Bounds from concavity in the site-dependent Hubbard model on the stub chain at n = 8/9

Spin-½ electrons move on an infinite one-dimensional lattice with sites A, B and C in each cell. Each cell's bonds, with the far end's cell offset in brackets, are of two types:
  α (backbone): A–B, B–A(1), with t = 1
  β (stubs): A–C, with t = 0.5
Coordination numbers are 3 for A, 2 for B, and 1 for C.

  H = −Σ_bonds t T_ij + Σ_sites U d_i,

with T_ij = Σ_σ (c†_iσ c_jσ + h.c.), n_i = n_i↑ + n_i↓ and d_i = n_i↑ n_i↓. Here U = 0 on A; U = 2 on B and C. There are n = 8/9 electrons per site, or 8/3 per cell, and e is the ground-state energy per site. Let x = 2 be the value of U where it is not zero. What do energy bounds at other values of x prove about w = ⟨∂H/∂x⟩ per site, in any ground state at x = 2?

Bounds on e and w are rounded outwards (lower ones down, upper ones up), and a tiny safety margin can shift even round values. Gaps come from the printed numbers.

Here w = (1/3)⟨d_i on B⟩ + (1/3)⟨d_i on C⟩, averaged over equivalent terms. The ground state at x = 2 is a trial state at any other x, so e(x) ≤ e(2) + (x − 2)w. A lower bound at a larger x therefore limits w from below, and one at a smaller x from above.

Lower bounds come from Anderson's argument. In a symmetry-averaged state equivalent terms have equal means, so one cell of H − μ Σ n_i has the same mean as any cluster operator h with the same total coefficient for each type of term. That mean is at least the lowest level of h over all particle numbers. The coefficients are optimized on the sites B0 A1 B1 C1, and then on B0 A1 B1 A2 B2 C2 A3 B3, there with T_ij and S_i·S_j allowed on further pairs (S_i the spin at i), in 8 s a point. Sites are named by position, so B1 is site B of cell 1. Upper bounds are from matrix-product states of bond dimension up to 56. The gap between the two is given relative to the energy that the upper bound gains over uncorrelated sites, filled at random so as to minimize just the on-site terms. These have energy 0.

At x = 2, with sites numbered from 1 as listed, the coefficients on four sites, at μ = 0.37, round to
  h = −2(T_12 + T_23)/2 − 0.5 T_24 + 2(d_1 + d_3)/2 + 2 d_4 − 0.37 n_2 − 0.37(n_1 + n_3)/2 − 0.37 n_4.
With 0, 1, 2, … electrons the lowest levels are about 0.00, −1.79, −3.51, −3.789, −3.790, −3.29, −2.05, −0.22, 1.78. The proved minimum gives e ≥ [−3.7904 + 0.37 × 8/3]/3 ≥ −0.935.

At x = 4, the coefficients on four sites, at μ = 0.58, round to
  h = −2(T_12 + T_23)/2 − 0.5 T_24 + 4(d_1 + d_3)/2 + 4 d_4 − 0.58 n_2 − 0.58(n_1 + n_3)/2 − 0.58 n_4.
The levels are about 0.00, −1.96, −3.81, −4.257, −4.255, −3.41, −1.43, 1.02, 4.52. The proved minimum gives e ≥ [−4.2567 + 0.58 × 8/3]/3 ≥ −0.904.

The table's other lower bounds, including all those on 8 sites, come from separate certificates that are not shown. Unless stated otherwise, what follows uses the better lower bound in each row.
x | lower bound, 4 sites | lower bound, 8 sites | upper bound | gap
0 | −1.001 | −0.972 | – | –
0.5 | −0.978 | −0.930 | – | –
1 | −0.961 | −0.903 | −0.871 | 3.7%
1.5 | −0.946 | −0.882 | – | –
2 | −0.935 | −0.865 | −0.833 | 3.8%
3 | −0.917 | −0.840 | – | –
4 | −0.904 | −0.822 | −0.791 | 3.9%
6 | −0.886 | −0.798 | – | –
8 | −0.875 | −0.783 | – | –

The chords from x = 2 are:
  to 0: w ≤ (−0.833 + 0.972)/2 ≤ 0.070
  to 0.5: w ≤ (−0.833 + 0.930)/1.5 ≤ 0.065
  to 1: w ≤ (−0.833 + 0.903) ≤ 0.070
  to 1.5: w ≤ (−0.833 + 0.882)/0.5 ≤ 0.098
  to 3: w ≥ (−0.840 + 0.833) ≥ −0.007
  to 4: w ≥ (−0.822 + 0.833)/2 ≥ 0.005
  to 6: w ≥ (−0.798 + 0.833)/4 ≥ 0.008
  to 8: w ≥ (−0.783 + 0.833)/6 ≥ 0.008
So 0.008 ≤ w ≤ 0.065, from x = 6 and 0.5. The trial state has 0.030 (uncertified). With four sites the range is −0.007 to 0.084. The short chord to 3 is not the best, and over so small a step the gap 0.032 amounts to 0.032 in w.

At x = 1 the best chords go to 4 and 0: w ≥ (−0.822 + 0.871)/3 ≥ 0.016 and w ≤ (−0.871 + 0.972) ≤ 0.101, against 0.047 in the trial state.
At x = 4 the best chords go to 8 and 1.5: w ≥ (−0.783 + 0.791)/4 ≥ 0.002 and w ≤ (−0.791 + 0.882)/2.5 ≤ 0.037, against 0.015 in the trial state.
These two ranges overlap, so they do not prove that w changes at all. Concavity also fills in the table: e(2.5) is at least the average of −0.865 and −0.840, so at least −0.853, and at most −0.833 + 0.5 × (0.065) ≤ −0.800.